Ground-state phase diagram of the hard-core lattice gas on the compressed body-centred tetragonal lattice

The infinite compressed body-centred tetragonal lattice consists of the integer points (x, y, z) with all three coordinates even or all odd, with metric R² = 2x² + 2y² + z². Each site has an occupation n = 0 or 1, and H = Σ V nᵢnⱼ − Σ μ nᵢ, counting each pair once, with couplings labelled by symmetry class. No two particles may form a pair of class 1, 2 or 3.

class | R² | example | pairs per site
1 | 4 | (0,0,0) to (0,0,2) | 1
2 | 5 | (0,0,0) to (1,1,1) | 4
3 | 8 | (0,0,0) to (2,0,0) | 2
4 | 12 | (0,0,0) to (2,0,2) | 4
5 | 13 | (0,0,0) to (1,1,3) | 4
6′ | 16 | (0,0,0) to (0,0,4), Δz = ±4 | 1

Bound the ground-state energy per site, E₀, for all real V₄, V₅, V₆′ and μ.

With spatial averages θ = ⟨n⟩ and P = ⟨nᵢnⱼ⟩, the energy per site is E = −μθ + 4V₄P₄ + 4V₅P₅ + V₆′P₆′. An inequality that holds in every state of a small cluster can be averaged over all the cluster's symmetry images. That makes it a linear constraint on these moments in any configuration, periodic or not. Below, a, b, c, … are the values on a cluster's sites, in order, and brackets give the classes of their pairs.

On the triangle a (0,0,−2), b (2,0,0), c (0,0,2) [ab, bc in class 4; ac in 6′], the integer N = a−b+c has ⟨N⟩ = θ and ⟨N²⟩ = 3θ − 4P₄ + 2P₆′, so N(N−1) ≥ 0 gives L₁ = θ − 2P₄ + P₆′ ≥ 0.
On the tetrahedron a (0,0,0), b (2,0,0), c (1,−1,1), d (1,1,3) [ab, ac, bc excluded; cd in 4; ad, bd in 5], N = a+b+c−d has ⟨N⟩ = 2θ and ⟨N²⟩ = 4θ − 2P₄ − 4P₅, so N(N−1) ≥ 0 gives L₂ = θ − P₄ − 2P₅ ≥ 0.
On the tetrahedron a (1,1,−3), b (0,0,0), c (2,0,0), d (1,1,1) [bc, bd, cd excluded; ab, ac in 5; ad in 6′], N = b+c+d−a has ⟨N⟩ = 2θ and ⟨N²⟩ = 4θ − 4P₅ − 2P₆′, so N(N−1) ≥ 0 gives L₃ = θ − 2P₅ − P₆′ ≥ 0.
On a (1,−1,−1), b (1,1,−1), c (0,0,0), d (2,0,0), e (1,−1,1), f (1,1,1), g (0,0,2), k (2,0,2) [ab, ac, ad, ae, bc, bd, bf, cd, ce, cf, cg, de, df, dk, ef, eg, ek, fg, fk, gk excluded; af, be, ck, dg in 4; ag, ak, bg, bk in 5], N = a+b+c+d+e+f+g+k has ⟨N⟩ = 8θ and ⟨N²⟩ = 8θ + 8P₄ + 8P₅, so (N−1)(N−2) ≥ 0 gives L₄ = 1 − 8θ + 4P₄ + 4P₅ ≥ 0.

These, with the obvious P₄ ≥ 0, P₅ ≥ 0 and P₆′ ≥ 0, enclose a polytope with 7 vertices. As E is linear, its least value at a vertex bounds E₀ from below.

vertex | k with Lₖ = 0 | θ | P₄ | P₅ | P₆′ | E
I | 1, 2, 3 | 0 | 0 | 0 | 0 | 0
II | 1, 2, 3, 4 | 1/4 | 1/4 | 0 | 1/4 | (4V₄ + V₆′ − μ)/4
III | 1, 2, 4 | 1/5 | 1/10 | 1/20 | 0 | (2V₄ + V₅ − μ)/5
IV | 1, 4 | 1/6 | 1/12 | 0 | 0 | (2V₄ − μ)/6
V | 2, 3, 4 | 1/6 | 0 | 1/12 | 0 | (2V₅ − μ)/6
VI | 3, 4 | 1/8 | 0 | 0 | 1/8 | (V₆′ − μ)/8
VII | 4 | 1/8 | 0 | 0 | 0 | −μ/8

Periodic structures realize these:
I: the empty lattice.
II: particles only where x + y + z ≡ 0 mod 4 (4-site cell, space group I4/mmm).
III: particles only where x + y + z ≡ 0 mod 5 (5-site cell, space group C2/m).
IV: particles only where x + y + z ≡ 0 mod 6 (6-site cell, space group C2/m).
V: particles only where 3x + 3y + 2z ≡ 0 mod 12 (6-site cell, space group Cmmm).
VI: particles only at (0,0,0), with periods (0,0,4), (2,2,2), (2,−2,2) (8-site cell, space group I4/mmm).
VII: particles only where 2x + 2y + z ≡ 0 mod 8 (8-site cell, space group I4/mmm).

As all 7 are realized, the bound is always exact. A realized vertex is a ground state wherever no adjacent vertex (in brackets) is lower, for example:
V: μ ≥ 2V₅ (I), 12V₄ + 3V₆′ ≥ 4V₅ + μ (II), 12V₄ ≥ 4V₅ + μ (III), 3V₆′ + μ ≥ 8V₅ (VI), μ ≥ 8V₅ (VII).
VI: μ ≥ V₆′ (I), 8V₄ + V₆′ ≥ μ (II), 8V₅ ≥ 3V₆′ + μ (V), V₆′ ≤ 0 (VII).
VII: μ ≥ 0 (I), 8V₄ ≥ μ (IV), 8V₅ ≥ μ (V), V₆′ ≥ 0 (VI).

The last table starts from the box in which each moment has its own range, and admits the Lₖ by cluster size. It counts the region's vertices and those that a structure realizes. The searches whose results were kept took 0.04 s, with candidate clusters and inequalities already listed.

inequalities | vertices | realized | relative volume
none | 16 | 1 | 33500
up to 3 sites | 14 | 1 | 16800
up to 4 sites | 7 | 1 | 1220
up to 8 sites | 7 | 7 | 1.00